Weighted cluster bounds for the Emery model on the CuO₃ chain

Spin-½ holes move on an infinite one-dimensional lattice with sites A, B, C and D in each cell. A is copper, and the rest oxygen. Each cell's bonds, with the far end's cell offset in brackets, are of three types:
  α (Cu–O): A–B, B–A(1), with t = 1, V = 0.5
  β (Cu–O): A–C, A–D, with t = 1, V = 0.5
  γ (O–O): B–C, B–D, B–C(1), B–D(1), with t = 0.5, V = 0
Coordination numbers are 4 for A, 6 for B, and 3 for C and D.

  H = Σ_bonds [−t T_ij + V n_i n_j] + Σ_sites [U d_i + ε n_i],

with T_ij = Σ_σ (c†_iσ c_jσ + h.c.), n_i = n_i↑ + n_i↓ and d_i = n_i↑ n_i↓. Here U = 10, ε = 0 on A; U = 3, ε = 1 on B, C and D. There are n = 5/16 holes per site, or 5/4 per cell, and e is the ground-state energy per site. How well do clusters of 2 to 8 sites bound e from below?

Bounds are rounded outwards (lower ones down, upper ones up), and levels are rounded down unless marked “about”. Unless stated otherwise, gaps and percentages come from the printed numbers.

Single bonds. Sharing each site's terms equally among its bonds writes H − μ Σ n_i, with μ = −1.2, as a sum of two-site operators h.
  α, 2 per cell (1 = A, 2 = B): h = −T_12 + 0.5 n_1 n_2 + 2.5 d_1 + 0.5 d_2 + 0.3 n_1 + (11/30) n_2. With N = 0 to 4 holes the lowest levels are 0, 1/3 − (1/30)√901 ≥ −0.6673, −0.5237, 3.5 − (1/30)√1741 ≥ 2.1091 and 19/3.
  β, 2 per cell (1 = A, 2 = C): h = −T_12 + 0.5 n_1 n_2 + 2.5 d_1 + d_2 + 0.3 n_1 + (11/15) n_2. The levels are 0, −0.5066, 0.0500, 19/6 and 227/30.
  γ, 4 per cell (1 = B, 2 = C): h = −0.5 T_12 + 0.5 d_1 + d_2 + (11/30) n_1 + (11/15) n_2. The levels are 0, 0.55 − (1/60)√1021 ≥ 0.0174, 0.3197, 2.4 − (1/30)√394 ≥ 1.7383 and 3.7.
A cell has ⟨Σ n_i⟩ = 1.25, so e ≥ [2 × (−0.6673) + 2 × (−0.5066) + 4 × (0) − 1.2 × 1.25]/4 ≥ −0.9620.

Upper bounds come from trial states. Uncorrelated sites, filled at random so as to minimize just the on-site terms, have energy 5/48. A Hartree–Fock state in a tripled cell (local spins up to 0.18, hardly any net spin) gives e ≤ −0.5107. Matrix-product states of bond dimension 16, 40 and 100 give e ≤ −0.5677, −0.5707 and −0.5712. A gap is the distance from a lower bound to −0.5712, relative to the energy 5/48 + 0.5712 ≈ 0.6754 gained over the uncorrelated sites.

Anderson's clusters. Averaging a ground state over the lattice's symmetries keeps its energy and gives equivalent terms equal means. The equivalent sites are C ~ D. So if a cluster operator h has the same total coefficient, for each type of term, as one cell of H − μ Σ n_i, then 4e − 1.25μ = ⟨h⟩, which is at least the lowest level λ of h over all sectors of particle number and Sᶻ. Each bound has its own best μ, and a cluster's means refer to a mixture of the lowest states of h with the right density. The table gives the lower bound on e when each total is shared equally, and when the shares are optimized. Sites are named by position, so B1 is site B of cell 1.
row | sites | shape | bonds | largest sector | equal weights | optimized | gap | seconds
(a) | A0 B0 C0 | triangle | 1α 1β 1γ | 9 | −0.7842 | −0.7842 | 32% | <0.1
(b) | A0 B0 C0 D0 | two triangles | 1α 2β 2γ | 36 | −0.7237 | −0.7237 | 23% | <0.1
(c) | B0 A1 B1 C1 | two triangles | 2α 1β 2γ | 36 | −0.6976 | −0.6976 | 19% | <0.1
(d) | B0 A1 B1 C1 D1 | four triangles | 2α 2β 4γ | 100 | −0.6774 | −0.6774 | 16% | <0.1
(e) | A0 B0 A1 B1 C1 D1 | four triangles, one dangling site | 3α 2β 4γ | 400 | −0.7166 | −0.6642 | 14% | 0.4
(f) | B0 C0 A1 B1 C1 D1 | four triangles, one dangling site | 2α 2β 5γ | 400 | −0.7258 | −0.6745 | 15% | 0.3
(g) | A0 B0 C0 A1 B1 C1 D1 | five triangles | 3α 3β 5γ | 1225 | −0.6625 | −0.6360 | 9.6% | 1
(h) | A0 B0 C0 D0 A1 B1 C1 D1 | six triangles | 3α 4β 6γ | 4900 | −0.6375 | −0.6146 | 6.4% | 4
With equal weights (e) and (f) each lose to some smaller cluster. Optimized, (g) with 7 sites beats every equal-weight row.

Number the sites as listed, from 1. Row (e) has bonds α 12 23 34, β 35 36, γ 25 26 45 46. Its optimized weights, at μ = −0.46, round to
  h = −1.19 T_12 − 0.48 T_23 − 0.33 T_34 − 2(T_35 + T_36)/2 − 1.19(T_25 + T_26)/2 − 0.81(T_45 + T_46)/2 + 2.17 d_1 + 7.83 d_3 + 2.03 d_2 + 0.97 d_4 + 6(d_5 + d_6)/2 − 1.12 n_1 n_2 + 1.13 n_2 n_3 + 0.99 n_3 n_4 + (n_3 n_5 + n_3 n_6)/2 + 1.59 n_2 − 0.13 n_4 + 2.92(n_5 + n_6)/2 + 0.51 n_1 − 0.05 n_3.
With 0, 1, 2, … holes the lowest levels are about 0.00, −1.48, −2.081, −2.081, −1.69, −0.27, 1.37, 3.47, 6.33, 10.36, 14.87, 22.42, 36.68. The proved minimum gives e ≥ [−2.0815 − 0.46 × 1.25]/4 ≥ −0.6642.

Row (h) has bonds α 12 25 56, β 13 14 57 58, γ 23 24 27 28 67 68. In its certificate, at μ = −0.44, h is the sum over rows of the coefficient times the average of the operators.
operators | equal share | mean at equal shares (uncertified) | optimized coefficient, rounded
T_ij on α bonds, total −2:
  T_12 | 1/3 | 0.75 | −0.66
  T_25 | 1/3 | 0.78 | −0.87
  T_56 | 1/3 | 0.71 | −0.47
T_ij on β bonds, total −2:
  T_13, T_14 | 1/2 | 0.53 | −0.27
  T_57, T_58 | 1/2 | 0.65 | −1.73
T_ij on γ bonds, total −2:
  T_23, T_24 | 1/3 | 0.46 | −0.9
  T_27, T_28 | 1/3 | 0.55 | −0.84
  T_67, T_68 | 1/3 | 0.51 | −0.26
d_i on A, total 10:
  d_1 | 1/2 | 0.01 | 2.21
  d_5 | 1/2 | 0.02 | 7.79
d_i on B, total 3:
  d_2 | 1/2 | 0.04 | 2.61
  d_6 | 1/2 | 0.01 | 0.39
d_i on C and D, total 6:
  d_3, d_4 | 1/2 | 0.002 | 1.65
  d_7, d_8 | 1/2 | 0.01 | 4.35
n_i n_j on α bonds, total 1:
  n_1 n_2 | 1/3 | 0.12 | 0
  n_2 n_5 | 1/3 | 0.15 | 0.58
  n_5 n_6 | 1/3 | 0.07 | 0.42
n_i n_j on β bonds, total 1:
  n_1 n_3, n_1 n_4 | 1/2 | 0.02 | 0.31
  n_5 n_7, n_5 n_8 | 1/2 | 0.07 | 0.69
n_i on B, total 1.44:
  n_2 | 1/2 | 0.45 | 1.36
  n_6 | 1/2 | 0.28 | 0.08
n_i on C and D, total 2.88:
  n_3, n_4 | 1/2 | 0.16 | 0.56
  n_7, n_8 | 1/2 | 0.24 | 2.32
n_i on A, total 0.44:
  n_1 | 1/2 | 0.47 | 0.05
  n_5 | 1/2 | 0.50 | 0.39
The levels are about 0.00, −1.26, −1.909, −1.907, −1.75, −1.24, −0.40, 0.58, 1.73, 3.05, 4.87, 7.33, 10.46, 14.25, 18.88, 24.66, 36.52. The proved minimum gives e ≥ [−1.9092 − 0.44 × 1.25]/4 = −0.6148. A separate certificate, not shown, has less rounded coefficients, and its own minimum over all particle numbers gives −0.6146. Equal weights let ⟨n_2⟩ exceed ⟨n_6⟩ by 0.17, and the optimum brings both to about 0.38.

Reweighting (h) gains 0.0229, or 35% of its gap at equal weights. By the unrounded bounds of separate runs, reweighting only n_i n_j gives 50% of that gain, only n_i gives 43%, only d_i gives 35% and only T_ij gives 18%. Reweighting all but n_i n_j gives 98%, all but n_i gives 83%, all but d_i gives 82% and all but T_ij gives 72%.

The gap 0.0434 of (h) splits among the terms of H by the difference of their uncertified means:
term | coefficient per site | mean in the bound | in the best trial state | part of the gap
T_ij on α bonds | −0.5 | 0.723 | 0.656 | 0.034
T_ij on β bonds | −0.5 | 0.581 | 0.597 | −0.008
T_ij on γ bonds | −0.5 | 0.486 | 0.442 | 0.022
d_i on A | 2.5 | 0.0104 | 0.0100 | −0.001
d_i on B | 0.75 | 0.022 | 0.019 | −0.002
n_i on B | 0.25 | 0.385 | 0.359 | −0.007
n_i on C and D | 0.5 | 0.193 | 0.201 | 0.004
Three smaller terms, not listed, make up 0.001.

Result: −0.6146 ≤ e ≤ −0.5712, a gap of 6.4%. The lower bound comes from the separate certificate for row (h). The best mean-field energy found, −0.5107, is too high by 0.0605 to 0.1039.